What an optimal T2′ certificate looks like

Example 1: CrCN⁺ (quintet), in 6-31G

CrCN⁺. Its nuclei are fixed at these points, in Å:
Cr 0 0 −0.914
C 0 0 1.056
N 0 0 2.226
We keep 14 electrons in 34 localized ROHF/6-31G orbitals of the quintet, and freeze 22 core electrons. Filled in Hartree–Fock: 1 = σ(Cr–C), 2 = σ(C–N), 3 = πy(C–N), 4 = πx(C–N), 5 = sp(N). Half filled: 6 = d(Cr), 7 = dxy(Cr), 8 = dyz(Cr), 9 = d′(Cr). Empty: 10 = dxz(Cr), 11 = σ*(Cr–C), 12 = σ*(C–N), 13 = πy*(C–N), 14 = πx*(C–N). Outer (empty, and beyond the valence shells): 15–26 = s, px, py, pz, px′, py′, pz′, dxy, dyz, dz², dxz, dx²−y² on Cr; 27–30 = s, px, py, pz on C; 31–34 = s, px, py, pz on N.

H is the Hamiltonian in these orbitals, defined by its integrals rounded to doubles, and E₀ is its lowest quintet energy, in this finite basis and not the continuum. Energies are in millihartree, measured from the Hartree–Fock energy, rounded to −1135.20098 hartree. Hartree–Fock means the solution that our iterations reach, which need not be the lowest. Bounds are proved, rounding errors included, and other numbers are only computed. The bounds are rounded outwards, and the windows between them come from the printed numbers. A solve can stop short of its optimum, usually by under 0.1 millihartree, so two solves of the same program can differ slightly.

A lower bound L comes from a semidefinite program that writes H − L as a sum of squares, plus terms that vanish at this electron number and spin. The P, Q and G conditions supply the squares O†O in which O is a sum of terms a_p a_q (P), of terms a†_p a†_q (Q), or of terms a†_p a_q and a constant (G). The T2′ condition supplies (C + u)†(C + u) + (C + v)(C + v)†, whose three-body parts cancel. Here C is a sum of cubic terms a†_p a_q a_r, and u and v are sums of single annihilators. We take the state with S_z = S, and use the terms of T2′ that change S_z by ½. The dual program minimizes the energy over one- and two-electron density matrices that give the vanishing terms a zero mean and no allowed square a negative one. No real state need have these relaxed density matrices. A square's mean is a quadratic form in its coefficients, so each condition says that this form's matrix has no negative eigenvalue. To write it, we normal-order the terms with respect to Hartree–Fock, and count distinct products of spin-orbital operators as orthonormal.

An upper bound comes from a trial state, for which we try two or more choices of orbitals and starting point, suggested by a rough solve with T2′, and keep the most promising. Apart from the bound, we compute the state's second-order perturbation correction, from a random sample of its terms if there are too many to sum. After the rough solve, each solve starts near the trial state's density matrices or from an earlier solution, so a relaxed value that hardly affects the lower bound can stay too close to the trial state's.

A selected-CI trial state of about 500,000 determinants in natural orbitals gives E₀ ≤ −273.7, and second-order perturbation theory would lower its energy by 4.3. P, Q and G give E₀ ≥ −363.7, so the window between the bounds is 90.0 wide. Adding T2′ gives E₀ ≥ −284.2, a window of 10.5.

Where the energy is. The pair energy of two occupied orbitals is the mean of the terms of H that move an electron from each into the empty orbitals.
pair (a selection) | in the trial state | relaxed, with P, Q and G | relaxed, with T2′ too
2,3: σ(C–N), πy(C–N) | −17.3 | −22.0 | −17.8
2,4: σ(C–N), πx(C–N) | −17.2 | −21.8 | −17.7
3,3: πy(C–N), πy(C–N) | −23.4 | −25.9 | −23.5
3,4: πy(C–N), πx(C–N) | −36.5 | −42.7 | −37.0
4,4: πx(C–N), πx(C–N) | −23.2 | −25.8 | −23.3
5,5: sp(N), sp(N) | −13.2 | −20.5 | −13.7

Where the slack is. The certificate isn't unique, since a conserved quantity such as N̂ times an annihilator can be moved between C and u and v. We move all of those out of C, which makes its coefficients traceless. A block's weight is the sum of its squared coefficients, its rank counts its orthogonal squares that weigh over 1 millihartree, and its slack is the mean of its squares in the trial state. The slacks add up to the window, apart from rounding. With T2′, the ranks can depend on how many squares our solver starts with, and need not be what the optimum requires. With P, Q and G alone:
block | rank | weight | slack
same-spin P | 648 | 52000 | 7.23
opposite-spin P | 692 | 59000 | 13.83
same-spin Q | 16 | 250 | 1.14
opposite-spin Q | 16 | 1400 | 6.93
spin-conserving G | 305 | 36000 | 53.14
spin-flip G | 226 | 8100 | 7.66
With T2′:
block | rank | weight | slack
same-spin P | 242 | 12000 | 0.04
opposite-spin P | 263 | 18000 | 0.14
same-spin Q | 8 | 210 | 0.41
opposite-spin Q | 12 | 940 | 0.61
spin-conserving G | 62 | 3000 | 0.62
spin-flip G | 99 | 2700 | 0.06
T2′ | 90 | 47000 | 8.58

Dressed annihilators. The Hartree–Fock state is annihilated by a_s if s is empty and by a†_s if s is filled. So call a_s the leading term of s, in u if s is empty and in v if it is filled. Let Z be the Gram matrix of the T2′ squares' coefficients, and let W be its block on the leading terms. Column s of Z W⁻¹ defines a square τ_s with the coefficient 1 on the leading term of s and 0 on the other leading terms. Here W is nearly singular, so in forming the τ_s we don't count the leading terms of 5↑, 6↑, 7↑, 8↑, 9↑, 10↑, 4↓, 5↓, 6↓ and 9↓. With no repulsion, W could be f − μ on the empty orbitals and μ − f on the filled ones, for the Fock matrix f and a Fermi level μ. The table compares them, for the valence orbitals and one outer orbital of each type. It then gives, in thousandths, the trial state's mean of the leading term's square alone (n_s or 1 − n_s, for one spin), its mean of τ_s, and the mean of τ_s at the relaxed density matrices of P, Q and G, where a negative value is a violation. We start the solver with each W_ss near |f_ss − μ|. We stop it once the bound has settled, so a W_ss that hardly affects the bound can still be well off its optimal value.
orbital (a selection) | f_ss | W_ss | leading term alone | τ_s | τ_s, relaxed
1↑ σ(Cr–C) | −818 | 129 | 45.8 | 2.89 | −31.2
1↓ σ(Cr–C) | −788 | 137 | 26.2 | 1.92 | −33.5
2↑ σ(C–N) | −1323 | 540 | 11.5 | 0.46 | −10.7
2↓ σ(C–N) | −1320 | 551 | 10.1 | 0.45 | −9.7
3↑ πy(C–N) | −628 | 22 | 40.7 | 9.18 | −37.0
3↓ πy(C–N) | −620 | 28 | 44.2 | 4.67 | −7.0
4↑ πx(C–N) | −621 | 25 | 41.7 | 7.70 | −33.0
4↓ πx(C–N) | −618 | 30 | 42.9 | – | –
5↑ sp(N) | −766 | 66 | 20.2 | – | –
5↓ sp(N) | −765 | 65 | 15.5 | – | –
6↑ d(Cr) | −878 | 30 | 543.5 | – | –
6↓ d(Cr) | 9 | 24 | 5.1 | – | –
7↑ dxy(Cr) | −867 | 13 | 5.6 | – | –
7↓ dxy(Cr) | 35 | 14 | 1.3 | 0.43 | 1.5
8↑ dyz(Cr) | −856 | 21 | 8.1 | – | –
8↓ dyz(Cr) | 35 | 58 | 3.8 | 1.93 | −2.8
9↑ d′(Cr) | −831 | 23 | 418.6 | – | –
9↓ d′(Cr) | 34 | 28 | 4.9 | – | –
10↑ dxz(Cr) | −154 | 8 | 982.2 | – | –
10↓ dxz(Cr) | −46 | 47 | 3.0 | 3.48 | −11.3
11↑ σ*(Cr–C) | −178 | 120 | 7.8 | 3.10 | −23.3
11↓ σ*(Cr–C) | −144 | 124 | 7.1 | 1.59 | −7.9
12↑ σ*(C–N) | 905 | 987 | 9.9 | 0.33 | −7.6
12↓ σ*(C–N) | 908 | 971 | 9.9 | 0.31 | −6.8
13↑ πy*(C–N) | 127 | 305 | 40.9 | 1.41 | −33.7
13↓ πy*(C–N) | 135 | 282 | 39.4 | 1.20 | −25.0
14↑ πx*(C–N) | 128 | 300 | 46.0 | 1.42 | −34.5
14↓ πx*(C–N) | 130 | 277 | 38.9 | 1.30 | −25.9
15↑ outer s(Cr) | 30 | 270 | 0.7 | 0.22 | −1.2
16↑ outer px(Cr) | −83 | 215 | 1.1 | 0.46 | −1.1
22↑ outer dxy(Cr) | 1085 | 1248 | 4.1 | 0.09 | −0.7
27↑ outer s(C) | 809 | 899 | 2.0 | 0.17 | −0.5
28↑ outer px(C) | 666 | 773 | 6.1 | 0.22 | −1.4
31↑ outer s(N) | 1385 | 1312 | 3.3 | 0.15 | −0.6
32↑ outer px(N) | 876 | 904 | 2.3 | 0.20 | −0.8

Off the diagonal, for spin up:
orbitals (a selection) | f_st | W_st
2,5 (occupied) | −178 | 151
1,2 (occupied) | −90 | 72
1,6 (occupied) | 72 | −34
1,9 (occupied) | −62 | 28
18,24 (empty) | 385 | 343
12,30 (empty) | −246 | −203
12,27 (empty) | −213 | −175
12,34 (empty) | −197 | −168

Double excitations. If the state has the amplitude t on the excitation i↑ j↓ → a↑ b↓, then to first order τ_a needs the term −t a†_b↓ a_j↓ a_i↑ and τ_i the term t a†_j↓ a_b↓ a_a↑, in order to vanish on it. First-order perturbation theory with the diagonal of f gives t = −(ai|bj)/Δ, where Δ = f_aa + f_bb − f_ii − f_jj. The trial state's counterpart is ⟨a†_a↑ a†_b↓ a_j↓ a_i↑⟩.
i,j → a,b (a selection) | (ai|bj) | Δ | first-order t | trial state | coefficient in τ_a | in τ_i
1,1 → 11,11: σ(Cr–C), σ(Cr–C) → σ*(Cr–C), σ*(Cr–C) | 50 | 1284 | −0.039 | −0.037 | 0.062 | −0.032
1,1 → 14,14: σ(Cr–C), σ(Cr–C) → πx*(C–N), πx*(C–N) | 43 | 1864 | −0.023 | −0.025 | 0.034 | −0.040
2,2 → 12,12: σ(C–N), σ(C–N) → σ*(C–N), σ*(C–N) | 153 | 4456 | −0.034 | −0.038 | 0.033 | −0.033
2,3 → 12,13: σ(C–N), πy(C–N) → σ*(C–N), πy*(C–N) | 118 | 2983 | −0.040 | −0.038 | 0.031 | −0.032
2,4 → 12,14: σ(C–N), πx(C–N) → σ*(C–N), πx*(C–N) | 117 | 2976 | −0.039 | −0.038 | 0.031 | −0.032
3,2 → 13,12: πy(C–N), σ(C–N) → πy*(C–N), σ*(C–N) | 118 | 2983 | −0.040 | −0.038 | 0.039 | −0.031
3,3 → 13,13: πy(C–N), πy(C–N) → πy*(C–N), πy*(C–N) | 158 | 1510 | −0.105 | −0.128 | 0.127 | −0.090
3,4 → 13,14: πy(C–N), πx(C–N) → πy*(C–N), πx*(C–N) | 127 | 1503 | −0.084 | −0.081 | 0.089 | −0.061
3,4 → 14,13: πy(C–N), πx(C–N) → πx*(C–N), πy*(C–N) | 15 | 1509 | −0.010 | −0.034 | 0.029 | −0.019
4,3 → 13,14: πx(C–N), πy(C–N) → πy*(C–N), πx*(C–N) | 15 | 1498 | −0.010 | −0.034 | 0.029 | −0.019
4,3 → 14,13: πx(C–N), πy(C–N) → πx*(C–N), πy*(C–N) | 127 | 1504 | −0.084 | −0.080 | 0.090 | −0.060
4,4 → 14,14: πx(C–N), πx(C–N) → πx*(C–N), πx*(C–N) | 157 | 1497 | −0.105 | −0.128 | 0.127 | −0.079
5,5 → 13,13: sp(N), sp(N) → πy*(C–N), πy*(C–N) | 59 | 1793 | −0.033 | −0.040 | 0.043 | –
5,5 → 14,14: sp(N), sp(N) → πx*(C–N), πx*(C–N) | 62 | 1789 | −0.035 | −0.041 | 0.046 | –
5,5 → 31,31: sp(N), sp(N) → outer s(N), outer s(N) | 89 | 4304 | −0.021 | −0.025 | 0.026 | –
5,5 → 34,34: sp(N), sp(N) → outer pz(N), outer pz(N) | 66 | 3185 | −0.021 | −0.026 | 0.027 | –

Other terms. These are the largest coefficients of a†_p↓ a_q↓ a_r↑ in some of the τ_s for spin up. Before each we give the integral (sr|pq), to which its product with a†_s contributes.

τ_1, led by σ(Cr–C):
p,q,r | (sr|pq) | coefficient
6,6,6: d(Cr), d(Cr), d(Cr) | −62 | 0.29
9,9,9: d′(Cr), d′(Cr), d′(Cr) | 56 | −0.27
7,7,6: dxy(Cr), dxy(Cr), d(Cr) | −56 | 0.25
10,10,6: dxz(Cr), dxz(Cr), d(Cr) | −56 | 0.24
8,8,9: dyz(Cr), dyz(Cr), d′(Cr) | 55 | −0.23
7,7,9: dxy(Cr), dxy(Cr), d′(Cr) | 51 | −0.23
8,8,6: dyz(Cr), dyz(Cr), d(Cr) | −55 | 0.22
22,22,6: outer dxy(Cr), outer dxy(Cr), d(Cr) | −38 | 0.21

τ_2, led by σ(C–N):
p,q,r | (sr|pq) | coefficient
12,12,2: σ*(C–N), σ*(C–N), σ(C–N) | 750 | −0.07
2,2,2: σ(C–N), σ(C–N), σ(C–N) | 855 | −0.07
31,31,5: outer s(N), outer s(N), sp(N) | 15 | −0.06
31,33,3: outer s(N), outer py(N), πy(C–N) | 43 | −0.05
32,32,5: outer px(N), outer px(N), sp(N) | 16 | −0.05
33,33,5: outer py(N), outer py(N), sp(N) | 16 | −0.05
31,32,4: outer s(N), outer px(N), πx(C–N) | 42 | −0.05
2,3,3: σ(C–N), πy(C–N), πy(C–N) | 73 | −0.04

τ_13, led by πy*(C–N):
p,q,r | (sr|pq) | coefficient
5,5,3: sp(N), sp(N), πy(C–N) | −178 | −0.20
13,3,3: πy*(C–N), πy(C–N), πy(C–N) | 158 | 0.13
5,3,5: sp(N), πy(C–N), sp(N) | −47 | −0.12
2,3,5: σ(C–N), πy(C–N), sp(N) | −38 | −0.12
1,1,3: σ(Cr–C), σ(Cr–C), πy(C–N) | 117 | 0.12
31,31,3: outer s(N), outer s(N), πy(C–N) | −108 | −0.12
1,3,1: σ(Cr–C), πy(C–N), σ(Cr–C) | 36 | 0.11
31,33,5: outer s(N), outer py(N), sp(N) | −52 | −0.10

How the squares rebuild H. The term a†_s↑ a†_p↓ a_q↓ a_r↑ has the coefficient (sr|pq) in H. The T2′ squares supply it through products of a cubic term with a single operator from u or v, which can carry any of the four indices, and through products of two cubic terms. Up to rounding, the parts in each row add up to the integral.
integral (a selection) | value | single s | single r | single p | single q | two cubic terms | P | Q and G
(3,13|3,13) | 158 | 2 | 40 | 3 | 36 | 47 | 2 | 27
(4,14|4,14) | 157 | 2 | 40 | 4 | 36 | 47 | 2 | 27
(7,22|7,22) | 140 | 0 | 78 | 0 | 60 | 10 | −17 | 8
(7,22|10,25) | 115 | 0 | 53 | 1 | 41 | 15 | −4 | 9
(8,23|8,23) | 138 | 0 | 76 | 0 | 54 | 13 | −13 | 8
(8,23|10,25) | 114 | 0 | 51 | 1 | 42 | 15 | −3 | 8
(10,25|10,25) | 146 | 0 | 77 | 0 | 51 | 17 | −9 | 9
(14,32|14,32) | 77 | −4 | 25 | −3 | 32 | 9 | 13 | 5

Example 2: the aminomethyl radical with the three bonds at N each 16° out of plane, in 6-31G

The definitions and methods carry over from above, with every symbol now referring to this example.

The aminomethyl radical (CH₄N, SMILES [CH2]N), with the three bonds at N each 16° out of plane. Its nuclei are fixed at these points, in Å:
C −0.693 0.226 0
N 0.622 −0.233 0
H3 −1.231 0.122 −0.923
H4 −1.231 0.122 0.923
H5 1.133 0.017 −0.836
H6 1.133 0.017 0.836
We keep 13 electrons in 24 localized ROHF/6-31G orbitals of the doublet, and freeze 4 core electrons. Filled in Hartree–Fock: 1 = σ(C–N), 2 = π(C–N), 3 = σ(C–H3), 4 = σ(C–H4), 5 = σ(N–H5), 6 = σ(N–H6). Half filled: 7 = π*(C–N). Empty: 8 = σ*(C–N), 9 = σ*(C–H3), 10 = σ*(C–H4), 11 = σ*(N–H5), 12 = σ*(N–H6). Outer (empty, and beyond the valence shells): 13–16 = s, px, py, pz on C; 17–20 = s, px, py, pz on N; 21 = s on H3; 22 = s on H4; 23 = s on H5; 24 = s on H6.

H is the Hamiltonian in these orbitals, defined by its integrals rounded to doubles, and E₀ is its lowest doublet energy, in this finite basis and not the continuum. Energies are in millihartree, measured from the Hartree–Fock energy, rounded to −94.54694 hartree.

A selected-CI trial state of about 1 million determinants in localized orbitals gives E₀ ≤ −213.9, and second-order perturbation theory would lower its energy by 1.3. P, Q and G give E₀ ≥ −274.8, so the window between the bounds is 60.9 wide. Adding T2′ gives E₀ ≥ −216.6, a window of 2.7.

Where the energy is.
pair (a selection) | in the trial state | relaxed, with P, Q and G | relaxed, with T2′ too
1,1: σ(C–N), σ(C–N) | −13.6 | −19.1 | −13.8
1,2: σ(C–N), π(C–N) | −9.7 | −12.2 | −9.9
1,4: σ(C–N), σ(C–H4) | −4.7 | −6.6 | −4.9
1,5: σ(C–N), σ(N–H5) | −7.8 | −9.6 | −8.0
2,2: π(C–N), π(C–N) | −7.5 | −9.8 | −7.6
2,5: π(C–N), σ(N–H5) | −9.5 | −11.8 | −9.7
3,4: σ(C–H3), σ(C–H4) | −6.1 | −7.6 | −6.3
4,4: σ(C–H4), σ(C–H4) | −17.8 | −22.5 | −17.9
4,7: σ(C–H4), π*(C–N) | −5.1 | −6.7 | −5.2
5,6: σ(N–H5), σ(N–H6) | −8.9 | −10.6 | −9.1
6,6: σ(N–H6), σ(N–H6) | −18.8 | −23.9 | −19.0

Where the slack is. With P, Q and G alone:
block | rank | weight | slack
same-spin P | 245 | 16000 | 4.59
opposite-spin P | 288 | 22000 | 8.10
same-spin Q | 2 | 120 | 0.34
opposite-spin Q | 16 | 1600 | 3.82
spin-conserving G | 200 | 31000 | 36.35
spin-flip G | 143 | 8600 | 7.61
With T2′:
block | rank | weight | slack
same-spin P | 105 | 3100 | 0.01
opposite-spin P | 123 | 7700 | 0.05
same-spin Q | 0 | under 1 | 0.00
opposite-spin Q | 2 | 150 | 0.03
spin-conserving G | 19 | 1800 | 0.33
spin-flip G | 16 | 170 | 0.00
T2′ | 53 | 33000 | 2.23

Dressed annihilators.
orbital (a selection) | f_ss | W_ss | leading term alone | τ_s | τ_s, relaxed
1↑ σ(C–N) | −894 | 662 | 14.5 | 0.20 | −8.9
1↓ σ(C–N) | −876 | 523 | 14.6 | 0.25 | −9.7
2↑ π(C–N) | −510 | 295 | 11.0 | 0.22 | −4.4
2↓ π(C–N) | −435 | 139 | 25.0 | 0.69 | −0.4
3↑ σ(C–H3) | −703 | 513 | 12.9 | 0.16 | −5.8
3↓ σ(C–H3) | −663 | 364 | 15.4 | 0.24 | −7.1
4↑ σ(C–H4) | −703 | 513 | 12.9 | 0.16 | −5.8
4↓ σ(C–H4) | −663 | 364 | 15.4 | 0.25 | −7.1
5↑ σ(N–H5) | −805 | 596 | 13.8 | 0.16 | −6.8
5↓ σ(N–H5) | −796 | 483 | 14.2 | 0.22 | −6.6
6↑ σ(N–H6) | −805 | 596 | 13.8 | 0.16 | −6.8
6↓ σ(N–H6) | −796 | 483 | 14.2 | 0.22 | −6.6
7↑ π*(C–N) | −311 | 123 | 13.8 | 0.36 | 9.9
7↓ π*(C–N) | 208 | 71 | 19.0 | 0.58 | −10.0
8↑ σ*(C–N) | 668 | 345 | 15.0 | 0.23 | −9.5
8↓ σ*(C–N) | 701 | 493 | 12.9 | 0.15 | −7.0
9↑ σ*(C–H3) | 662 | 380 | 11.4 | 0.14 | −3.6
9↓ σ*(C–H3) | 688 | 524 | 10.5 | 0.09 | −2.8
10↑ σ*(C–H4) | 662 | 380 | 11.4 | 0.14 | −3.6
10↓ σ*(C–H4) | 688 | 524 | 10.5 | 0.10 | −2.8
11↑ σ*(N–H5) | 606 | 308 | 11.9 | 0.24 | −1.8
11↓ σ*(N–H5) | 611 | 431 | 11.5 | 0.11 | −2.9
12↑ σ*(N–H6) | 606 | 308 | 11.9 | 0.22 | −1.9
12↓ σ*(N–H6) | 611 | 431 | 11.5 | 0.11 | −2.9
13↑ outer s(C) | 1044 | 802 | 1.6 | 0.04 | −0.7
14↑ outer px(C) | 717 | 490 | 1.9 | 0.06 | −0.4
17↑ outer s(N) | 1536 | 1234 | 1.7 | 0.04 | −0.5
18↑ outer px(N) | 1014 | 746 | 2.0 | 0.05 | −0.6
21↑ outer s(H3) | 872 | 629 | 1.3 | 0.03 | 0.2

Off the diagonal, for spin up:
orbitals (a selection) | f_st | W_st
1,5 (occupied) | −173 | 148
5,6 (occupied) | −153 | 134
3,4 (occupied) | −122 | 111
1,4 (occupied) | −114 | 97
10,22 (empty) | 408 | 342
12,24 (empty) | 403 | 333
8,14 (empty) | −189 | −143
8,18 (empty) | −185 | −142

Double excitations.
i,j → a,b (a selection) | (ai|bj) | Δ | first-order t | trial state | coefficient in τ_a | in τ_i
1,1 → 8,8: σ(C–N), σ(C–N) → σ*(C–N), σ*(C–N) | 160 | 3139 | −0.051 | −0.063 | 0.063 | −0.060
1,2 → 8,7: σ(C–N), π(C–N) → σ*(C–N), π*(C–N) | 75 | 2205 | −0.034 | −0.046 | 0.043 | −0.041
1,5 → 8,11: σ(C–N), σ(N–H5) → σ*(C–N), σ*(N–H5) | −56 | 2969 | 0.019 | 0.019 | −0.019 | 0.018
2,1 → 19,8: π(C–N), σ(C–N) → outer py(N), σ*(C–N) | 67 | 3086 | −0.022 | −0.022 | 0.021 | −0.020
2,2 → 19,7: π(C–N), π(C–N) → outer py(N), π*(C–N) | 45 | 2152 | −0.021 | −0.026 | 0.022 | −0.027
2,2 → 19,19: π(C–N), π(C–N) → outer py(N), outer py(N) | 105 | 2967 | −0.035 | −0.041 | 0.042 | −0.035
2,6 → 19,12: π(C–N), σ(N–H6) → outer py(N), σ*(N–H6) | −72 | 2916 | 0.025 | 0.026 | −0.025 | 0.023
4,4 → 10,10: σ(C–H4), σ(C–H4) → σ*(C–H4), σ*(C–H4) | 156 | 2716 | −0.057 | −0.079 | 0.074 | −0.067
4,4 → 22,22: σ(C–H4), σ(C–H4) → outer s(H4), outer s(H4) | 74 | 3114 | −0.024 | −0.027 | 0.024 | −0.022
5,2 → 11,7: σ(N–H5), π(C–N) → σ*(N–H5), π*(C–N) | −35 | 2054 | 0.017 | 0.020 | −0.014 | 0.017
5,5 → 11,11: σ(N–H5), σ(N–H5) → σ*(N–H5), σ*(N–H5) | 172 | 2818 | −0.061 | −0.080 | 0.069 | −0.071
5,5 → 23,23: σ(N–H5), σ(N–H5) → outer s(H5), outer s(H5) | 72 | 3415 | −0.021 | −0.022 | 0.013 | −0.019
6,2 → 12,19: σ(N–H6), π(C–N) → σ*(N–H6), outer py(N) | −72 | 2869 | 0.025 | 0.025 | −0.023 | 0.023
6,5 → 12,11: σ(N–H6), σ(N–H5) → σ*(N–H6), σ*(N–H5) | 58 | 2818 | −0.021 | −0.021 | 0.016 | −0.017
7,1 → 15,8: π*(C–N), σ(C–N) → outer py(C), σ*(C–N) | −49 | 2647 | 0.019 | 0.020 | −0.020 | 0.014
7,2 → 15,7: π*(C–N), π(C–N) → outer py(C), π*(C–N) | −34 | 1713 | 0.020 | 0.027 | −0.025 | 0.017
7,4 → 10,7: π*(C–N), σ(C–H4) → σ*(C–H4), π*(C–N) | 23 | 1844 | −0.012 | −0.030 | 0.029 | −0.034
7,4 → 15,10: π*(C–N), σ(C–H4) → outer py(C), σ*(C–H4) | −61 | 2421 | 0.025 | 0.028 | −0.031 | 0.024

Other terms.

τ_1, led by σ(C–N):
p,q,r | (sr|pq) | coefficient
9,9,8: σ*(C–H3), σ*(C–H3), σ*(C–N) | 87 | −0.08
10,10,8: σ*(C–H4), σ*(C–H4), σ*(C–N) | 87 | −0.08
11,11,8: σ*(N–H5), σ*(N–H5), σ*(C–N) | −112 | 0.07
12,12,8: σ*(N–H6), σ*(N–H6), σ*(C–N) | −112 | 0.07
14,14,8: outer px(C), outer px(C), σ*(C–N) | 63 | −0.07
19,19,8: outer py(N), outer py(N), σ*(C–N) | −112 | 0.07
3,3,8: σ(C–H3), σ(C–H3), σ*(C–N) | 85 | −0.07
4,4,8: σ(C–H4), σ(C–H4), σ*(C–N) | 85 | −0.07

τ_8, led by σ*(C–N):
p,q,r | (sr|pq) | coefficient
8,8,8: σ*(C–N), σ*(C–N), σ*(C–N) | 668 | 0.07
23,11,23: outer s(H5), σ*(N–H5), outer s(H5) | −2 | −0.07
23,11,11: outer s(H5), σ*(N–H5), σ*(N–H5) | 1 | −0.06
1,1,8: σ(C–N), σ(C–N), σ*(C–N) | 679 | 0.06
8,1,1: σ*(C–N), σ(C–N), σ(C–N) | 160 | 0.06
24,12,24: outer s(H6), σ*(N–H6), outer s(H6) | −2 | −0.06
1,8,1: σ(C–N), σ*(C–N), σ(C–N) | 160 | 0.06
11,5,23: σ*(N–H5), σ(N–H5), outer s(H5) | −6 | −0.06

τ_12, led by σ*(N–H6):
p,q,r | (sr|pq) | coefficient
24,12,24: outer s(H6), σ*(N–H6), outer s(H6) | 91 | 0.18
12,6,24: σ*(N–H6), σ(N–H6), outer s(H6) | −21 | 0.13
24,24,12: outer s(H6), outer s(H6), σ*(N–H6) | 509 | 0.13
12,12,12: σ*(N–H6), σ*(N–H6), σ*(N–H6) | 667 | 0.12
23,11,23: outer s(H5), σ*(N–H5), outer s(H5) | 1 | 0.12
6,6,12: σ(N–H6), σ(N–H6), σ*(N–H6) | 677 | 0.11
23,11,11: outer s(H5), σ*(N–H5), σ*(N–H5) | −2 | 0.11
11,5,23: σ*(N–H5), σ(N–H5), outer s(H5) | 5 | 0.11

How the squares rebuild H.
integral (a selection) | value | single s | single r | single p | single q | two cubic terms | P | Q and G
(1,2|1,2) | 63 | 10 | 9 | 11 | 6 | 4 | 0 | 22
(1,8|1,8) | 160 | 38 | 25 | 31 | 33 | 7 | 2 | 24
(1,8|2,7) | 75 | 24 | 15 | 7 | 4 | 11 | 0 | 14
(1,8|7,15) | −49 | −13 | −10 | 0 | −16 | −4 | 0 | −5
(2,7|2,7) | 75 | 23 | 2 | 19 | 9 | 15 | 0 | 7
(3,9|7,15) | −61 | −14 | −10 | 0 | −21 | −7 | 0 | −8
(3,21|9,21) | −73 | −19 | −15 | 1 | −22 | 1 | −17 | −1
(6,12|6,12) | 172 | 41 | 27 | 33 | 37 | 1 | 12 | 21
(7,15|7,15) | 94 | 6 | 29 | 0 | 41 | 4 | 5 | 10
(9,21|9,21) | 82 | −5 | −18 | −3 | −9 | −6 | 123 | 0
(11,23|11,23) | 91 | −4 | −14 | −2 | −4 | −7 | 120 | 1